Confining the equilibrium size of ¹A₁ in two electrons on charges 3/2, 3/2 and 1 (equilateral triangle)

Two electrons move in the continuum around fixed point charges: X(1), X(2) and X(3) form an equilateral triangle of side R. In atomic units Ĥ = h₁ + h₂ + 1/r₁₂ + C/R, with h = −∇²/2 − (3/2)/r_X(1) − (3/2)/r_X(2) − 1/r_X(3). Here C/R is the centres' exact repulsion, so C is 2·(3/2)/1 + (9/4)/1 = 5.25. The point group is C2v, with X(1) at (0, 0.50, −0.22)R, X(2) at (0, −0.50, −0.22)R and X(3) at (0, 0, 0.65)R. E(R) is the lowest level in ¹A₁ (totally symmetric). Where is its minimum, with the shape held fixed?

Bounds are rounded outwards (lower ones down, upper ones up), and each chord's constant term comes from its rounded slope. Gaps and the percentage come from the printed numbers, and the gaps are rounded up.

At each size, h is replaced by certified lower bounds on its levels, and 1/r₁₂ by the smaller (Q r₁₂ Q)⁻¹ on a set Q of orbital pairs. That is Bazley's lower bound on E, and it also gives a ρ below the next level. A normalized ψ of K correlated Gaussians gives the upper bound λ, with residual r = (Ĥ − λ)ψ. For a shift c that makes Ĥ + c positive, (Ĥ − E)(Ĥ − ρ)/(Ĥ + c) ≥ 0. This weighted form of Temple's inequality puts E within the gap μ(ρ + c)/(ρ − λ) of λ, for a certified μ ≥ ⟨r|(Ĥ + c)⁻¹|r⟩, rounded up far enough to cover the rounding of λ. An uncertified scan with a small basis locates the well and guides the choice of sizes. At R = 1.96, where ρ = −1.116 and c = 5.922:

K | λ | weighted gap
8 | −1.892 | 0.0288·4.806/0.776 ≤ 0.179
16 | −1.9043 | 0.00478·4.806/0.7883 ≤ 0.0292
32 | −1.90604 | 0.000870·4.806/0.79004 ≤ 0.00530
64 | −1.906355 | 0.000124·4.806/0.790355 ≤ 0.000755
128 | −1.9063973 | 1.20×10⁻⁵·4.806/0.7903973 ≤ 0.0000730
256 | −1.90640110 | 1.59×10⁻⁶·4.806/0.79040110 ≤ 0.00000967

The well's lowest upper bound is U = −1.90640110, at R = 1.96. Other sizes, each with its own c, can do with fewer Gaussians where they lie well above that:

R | Bazley | ρ | K | λ | weighted gap | best lower bound L | seconds
1.1 | −1.6747 | −0.098 | 16 | −1.6219 | 0.00447·6.13/1.5239 ≤ 0.0180 | −1.6399 | 4.8
1.62 | −1.9176 | −0.867 | 64 | −1.887064 | 0.000108·5.093/1.020064 ≤ 0.000540 | −1.887604 | 8.8
1.82 | −1.9332 | −1.035 | 128 | −1.9039504 | 1.22×10⁻⁵·4.881/0.8689504 ≤ 0.0000686 | −1.9040190 | 19
1.9 | −1.9324 | −1.082 | 256 | −1.90599341 | 1.64×10⁻⁶·4.955/0.82399341 ≤ 0.00000987 | −1.90600328 | 54
1.935 | −1.9316 | −1.102 | 256 | −1.90633011 | 1.57×10⁻⁶·4.985/0.80433011 ≤ 0.00000974 | −1.90633985 | 57
1.948 | −1.9313 | −1.109 | 256 | −1.90638348 | 1.44×10⁻⁶·4.996/0.79738348 ≤ 0.00000903 | −1.90639251 | 52
1.96 | −1.9312 | −1.116 | 256 | −1.90640110 | 1.59×10⁻⁶·4.806/0.79040110 ≤ 0.00000967 | −1.90641077 | 48
1.975 | −1.9315 | −1.123 | 256 | −1.90638315 | 1.52×10⁻⁶·4.819/0.78338315 ≤ 0.00000936 | −1.90639251 | 57
1.989 | −1.9302 | −1.130 | 256 | −1.90632869 | 1.58×10⁻⁶·4.831/0.77632869 ≤ 0.00000984 | −1.90633853 | 53
2.025 | −1.9290 | −1.149 | 256 | −1.9060384 | 1.70×10⁻⁶·4.859/0.7570384 ≤ 0.0000110 | −1.9060494 | 52
2.1 | −1.9248 | −1.173 | 128 | −1.9048707 | 1.28×10⁻⁵·4.927/0.7318707 ≤ 0.0000862 | −1.9049569 | 17
2.25 | −1.9192 | −1.241 | 128 | −1.9012461 | 1.23×10⁻⁵·4.826/0.6602461 ≤ 0.0000900 | −1.9013361 | 15
2.55 | −1.9075 | −1.353 | 64 | −1.894295 | 0.000102·4.789/0.541295 ≤ 0.000903 | −1.895198 | 8.5
2.7 | −1.9041 | −1.393 | 128 | −1.893019 | 1.06×10⁻⁵·4.863/0.500019 ≤ 0.000104 | −1.893123 | 15
2.9 | −1.9031 | −1.437 | 64 | −1.894481 | 8.82×10⁻⁵·4.953/0.457481 ≤ 0.000955 | −1.895436 | 8.9
3.2 | −1.9094 | −1.480 | 128 | −1.9035395 | 6.58×10⁻⁶·4.88/0.4235395 ≤ 0.0000759 | −1.9036154 | 14
3.31 | −1.9134 | −1.491 | 256 | −1.90850759 | 8.39×10⁻⁷·4.923/0.41750759 ≤ 0.00000990 | −1.90851749 | 47
4.1 | −1.9567 | −1.520 | 64 | −1.954559 | 1.71×10⁻⁵·5.2/0.434559 ≤ 0.000205 | −1.954764 | 7.6

Scaling lengths by R turns R²Ĥ into a kinetic energy plus R times a fixed potential, so R²E is concave and lies above its chords. Between sizes a and b, R²(E − U) is therefore at least its own chord less |U|(R − a)(b − R). Give each size with L > U the reach w = R√((L − U)/|U|), rounded down. By Cauchy–Schwarz, E stays above U between two sizes whose reaches add up to more than the step between them:

R | L − U | w | w + next w, against the step
1.1 | 0.26650110 | 0.411 | 0.571 > 0.52
1.62 | 0.01879710 | 0.16 | 0.2243 > 0.2
1.82 | 0.00238210 | 0.0643 | 0.0917 > 0.08
1.9 | 0.00039782 | 0.0274 | 0.0383 > 0.035
1.935 | 0.00006125 | 0.0109 | 0.01503 > 0.013
1.948 | 0.00000859 | 0.00413 | —
1.96 | −0.00000967 | no reach | —
1.975 | 0.00000859 | 0.00419 | 0.01549 > 0.014
1.989 | 0.00006257 | 0.0113 | 0.0388 > 0.036
2.025 | 0.00035170 | 0.0275 | 0.0852 > 0.075
2.1 | 0.00144420 | 0.0577 | 0.1727 > 0.15
2.25 | 0.00506500 | 0.115 | 0.31 > 0.3
2.55 | 0.01120310 | 0.195 | 0.42 > 0.15
2.7 | 0.01327810 | 0.225 | 0.444 > 0.2
2.9 | 0.01096510 | 0.219 | 0.341 > 0.3
3.2 | 0.00278570 | 0.122 | —
3.31 | −0.00211639 | no reach | —
4.1 | −0.04836290 | no reach | —

For small R, uniting the centres and dropping the electrons' repulsion (1s², charge 4) gives E ≥ −16 + 5.25/R, which is at least 1.50 up to R = 0.3. Its reach there is 0.401, and 0.812 > 0.8 joins it to R = 1.1. Over R ≤ 3.2, then, E is lowest between R = 1.948 and 1.975 (±0.69%), which proves a local minimum. The chords there, rounded down to R²E ≥ 7.29014642 − 7.45602757R and 7.37040930 − 7.49697802R, keep E above −1.9064209 and −1.9064301, so that minimum is in [−1.9064301, −1.90640110]. E is at least −1.893123 at R = 2.7 and down to −1.954559 or less at 4.1, so a barrier separates the well from the latter size. Scaling a trial function of kinetic energy T from its own size a gives E(R) ≤ T(a/R)² + (λ − T)(a/R). That is weakest between R = 2.25 and 2.55, where T = 1.8410 and 1.8561, and keeps E below −1.889 all the way. So the barrier is between 0.01327810 and 0.0174301 high. The minimum is at least 0.3435699 above separated centres with one 1s electron on a charge 3/2 and one 1s electron on another charge 3/2 (−9/8 − 9/8 = −2.25). Bazley's bounds alone first exceed U at R = 1.1 and 2.7, going outwards.